The vertical singlet–triplet gap of dibenzofuran, by partitioning

Dibenzofuran, C₁₂H₈O, has the SMILES c1ccc2c(c1)oc1ccccc12, whose order numbers its heavy atoms. It is held planar, with these (y, z) in Å and their images under y → −y: C1 (−3.40, 0.41), C2 (−3.06, −0.96), C3 (−1.73, −1.36), C4 (−0.73, −0.39), C5 (−1.10, 0.97), C6 (−2.42, 1.40), O7 (0, 1.80). Hydrogens lie on the outer bisectors, with C–H = 1.09 Å. Ĥ is the Coulomb Hamiltonian of 8 of its 14 valence π electrons (80 electrons in all are frozen) in 8 orbitals: π₄² π₅² π₆² π₇² of Hartree–Fock (RHF) in 6-31G, and the lowest 4 of the 6 virtual π combinations closest to the STO-3G space. Its rounded integrals define a finite-basis problem, not the continuum one. Energies are in mEh, with totals counted from E(RHF) = −533.747 Eh. The Fock levels are π₄ −390 (17% each on C1 and C10), π₅ −353 (14% each on C12 and C3), π₆ −315, π₇ −298 (17% each on C1 and C10), π₈ 170 (16% each on C1 and C10), π₉ 217 (15% each on C11 and C2), π₁₀ 239 (15% each on C5 and C8) and π₁₁ 274 (18% each on C1 and C10). Percentages are uncertified weights of orbitals on atoms and, below, of vectors in excitations i → a of the RHF determinant (only the largest are listed). The active orbitals are then relaxed to minimize the mean energy of the two states below (CASSCF), and keep their names.

Bound G = E(triplet) − E(singlet) between the lowest states of each spin in these orbitals (labels in C₂v), from growing sets of perturbatively selected configurations. Bounds are rounded outwards. Widths are taken from the printed bounds; other table entries, intermediate steps and diagnostics use unrounded values.

As an exception, the bounds on G come from the printed bounds on the two energies. The Ritz bound U is rounded up.

Each set starts from the heaviest configuration in its spin's lowest state, as found by an untimed diagonalization. The kept configurations give a Ritz bound U, with residual r. Replacing Ĥ's block among the others by anything smaller gives a lower bound, as a small Schur complement. Two choices are a flat floor q, and a scaled diagonal U + κ(D − U), with D each configuration's mean energy. The best q and κ are found from that whole block, and proved by Cholesky factorizations. For small r, the scaled bound is usually about U − e₂/κ, where e₂ = Σr²/(D − U) is the second-order correction.

The singlet (900 ¹A₁ states) starts from RHF's occupations. Its largest second-order terms are 6.72 (π₅ π₆ → π₉ π₁₀), 6.51 (π₄ π₇ → π₈ π₁₁) and 6.46 (π₆ π₇ → π₈ π₉). With a residual norm of 224.42 and q = 170, the flat bound is 85.39 − √(84.61² + 224.42²) ≈ −154.5.
kept | ms | U | ‖r‖ | q | flat bound | e₂ | κ | scaled bound | state that limits κ
1 | 240 | 0.8 | 224 | 170 | −154.5 | 76.4 | 0.39 | −129.0 | 12% π₇² → π₈²
5 | 240 | −11.1 | 212 | 170 | −158.2 | 66.4 | 0.43 | −127.1 | 13% π₇² → π₈²
20 | 230 | −48.7 | 141 | 171 | −121.2 | 24.1 | 0.48 | −94.9 | 31% π₆ → π₈
67 | 230 | −68.9 | 84.1 | 180 | −116.9 | 6.05 | 0.52 | −82.6 | 27% π₆ → π₈
176 | 250 | −74.2 | 42.5 | 241 | −124.3 | 1.34 | 0.58 | −76.9 | 31% π₇ → π₉
406 | 480 | −75.47 | 18.6 | 255 | −76.74 | 0.230 | 0.63 | −75.87 | 35% π₇ → π₉
With 176 kept, the scaled bound is 1.2 under the uncertified −75.716, and the flat one 49. Plain U − e₂ is no bound: with 20 kept it gives −72.8, above that −75.716.

The triplet (1184 ³B₂ states) starts from π₇ → π₈. Left outside is a state that is 48% π₆ → π₉, too low for a useful κ. With a residual norm of 195.02 and q = 125, the flat bound is 151.52 − √(26.52² + 195.02²) > −45.4.
kept | ms | U | ‖r‖ | q | flat bound | e₂ | κ | scaled bound | state that limits κ
1 | 250 | 178.1 | 195 | 125 | −45.4 | – | – | – | 48% π₆ → π₉
14 | 490 | 142.3 | 179 | 154 | −64.1 | 50.6 | 0.06 | −46.6 | 48% π₅ → π₈
29 | 490 | 119.1 | 154 | 178 | −37.2 | 31.5 | 0.26 | 21.2 | 62% π₇ → π₁₀
81 | 470 | 97.5 | 105 | 255 | 8.6 | 12.2 | 0.42 | 61.0 | 17% π₆ → π₁₁
221 | 490 | 87.5 | 66.6 | 271 | 55.3 | 4.02 | 0.47 | 77.6 | 12% π₅ π₆ → π₈ π₁₀
534 | 990 | 83.17 | 24.4 | 441 | 81.25 | 0.455 | 0.64 | 82.40 | 3.2% π₅² π₆ π₇ → π₈² π₉²
With 221 kept, the scaled bound is 5.1 under the uncertified 82.657, and the flat one 27. Plain U − e₂ is no bound: with 14 kept it gives 91.7, above that 82.657. Ignoring the signs outside the kept 221, as Gershgorin's discs do, would cut κ from 0.47 to −0.62.

Factorizations show that no other symmetry of either spin in this space falls below its bound. Row by row, with the better lower bound, G lies in [−46.2, 307.1], [−35.5, 269.4], [69.9, 214.0], [129.9, 180.1], [151.8, 164.4] and [157.87, 159.04]. The last is [4.295, 4.328] eV, with a width of 0.74% of the uncertified |G| = 158.4 mEh. In this space the singlet is lower, as row 3 is the first to show.